Testing a local energy with a kink for a cubic-plus-quartic potential on the line

(a) A particle on the line has H = −d²/dx² + V with V = x⁴/4 + 2|x|³ (ħ²/2m = 1). E₀ is its lowest energy. It is claimed that ξ = exp(|x|/2 − 33x²/32 + |x|³/48) has Hξ/ξ ≥ C = 29/16 for x ≠ 0, and hence that E₀ ≥ C. Check the argument and its conclusion.
(b) As in (a), with ξ = exp(2|x| − 21x²/10 + |x|³/6) and C = 1/5.

Bounds are rounded outwards (lower ones down, upper ones up). Gaps and percentages come from the rounded numbers as printed.

(a) The ground state has no node, so work among even states. By symmetry all formulas are written for x > 0.

With W = −ξ′/ξ = −x²/16 + 33x/16 − 1/2 and U = V + W′ − W²,
  W′ = 33/16 − x/8 and W² = x⁴/256 − 33x³/128 + 1105x²/256 − 33x/16 + 1/4
  U = 63x⁴/256 + 289x³/128 − 1105x²/256 + 31x/16 + 29/16
  U − 29/16 = x(x − 1)²(63x/256 + 3/4) + 2x(x − 49/64)² + 31x/2048 ≥ 0
so the premise is right. But W jumps from 1/2 to −1/2 at the origin, which adds −δ(x) to U. The argument proves only H + δ(x) ≥ 29/16.

The state ψ = e^(−a²x²/2) has ⟨xⁿ⁺²⟩/⟨xⁿ⟩ = (n + 1)/(2a²) and ⟨x⟩ = 1/(√π·a), and kinetic energy a²/2. So ⟨H⟩ = a²/2 + 3/(16a⁴) + 2/(√π·a³), which has a minimum near a = 1.32, and a = 4/3 gives E₀ ≤ 8/9 + 243/4096 + 27/(32√π) < 1.425. That is less than C, so the conclusion is false.

A valid lower bound. For real W(x), integrating ‖ψ′ + Wψ‖² by parts gives H = A†A + U, with A = d/dx + W and U = V + W′ − W² (W(0) = 0 leaves no boundary term). As A†A ≥ 0, E₀ ≥ inf U, and a number lies under U if the difference can be written with no negative term. With W = bx² + ax, U = (1/4 − b²)x⁴ + (2 − 2ab)x³ − a²x² + 2bx + a, and inf U is largest near a = 1.34 and b = 0.367. For W = x²/3 + 4x/3,
  W′ = 2x/3 + 4/3 and W² = x⁴/9 + 8x³/9 + 16x²/9
  U = 5x⁴/36 + 10x³/9 − 16x²/9 + 2x/3 + 4/3
  U − 4/3 = 5x⁴/36 + 10x³/9 − 16x²/9 + 2x/3 = x(x − 2/3)²(5x/36 + 479/432) + (3/16)x(x − 26/27)² ≥ 0
so E₀ ≥ 4/3 > 1.333.

So 1.333 ≤ E₀ ≤ 1.425, a gap of 6.5% of the zero-point energy. Numerically (uncertified) E₀ ≈ 1.4136. On the same scale the lower bound misses it by 5.7%, and the upper by 0.81%. C = 1.8125 lies above the numerical E₀ by 28% of that scale.

(b) With W = −ξ′/ξ = −x²/2 + 21x/5 − 2 and U = V + W′ − W²,
  W′ = 21/5 − x and W² = x⁴/4 − 21x³/5 + 491x²/25 − 84x/5 + 4
  U = 31x³/5 − 491x²/25 + 79x/5 + 1/5
  U − 1/5 = 31x³/5 − 491x²/25 + 79x/5 = (31/5)x(x − 491/310)² + 3819x/15500 ≥ 0
so the premise is right. But W jumps from 2 to −2 at the origin, which adds −4δ(x) to U. The argument proves only H + 4δ(x) ≥ 1/5.

With W = ax, U = x⁴/4 + 2x³ − a²x² + a, and inf U is largest near a = 1.40. For W = 3x/2,
  W′ = 3/2 and W² = 9x²/4
  U = x⁴/4 + 2x³ − 9x²/4 + 3/2
  U − 9/8 = x⁴/4 + 2x³ − 9x²/4 + 3/8 = (x − 2/3)²(x²/4 + 7x/3 + 289/396) + (2/99)(x − 19/12)² ≥ 0
so E₀ ≥ 9/8 = 1.125. That exceeds C, so the conclusion happens to be true.

Upper bound. The mean energy of any trial state is at least E₀. The state ψ = e^(−a²x²/2) has ⟨xⁿ⁺²⟩/⟨xⁿ⟩ = (n + 1)/(2a²) and ⟨x⟩ = 1/(√π·a), and kinetic energy a²/2. So ⟨H⟩ = a²/2 + 3/(16a⁴) + 2/(√π·a³), which has a minimum near a = 1.32, and a = 4/3 gives E₀ ≤ 8/9 + 243/4096 + 27/(32√π) < 1.425.

So 1.125 ≤ E₀ ≤ 1.425, a gap of 21% of the zero-point energy. Numerically (uncertified) E₀ ≈ 1.4136. On the same scale the lower bound misses it by 20%, and the upper by 0.81%. C = 0.2 lies below the numerical E₀ by 86% of that scale.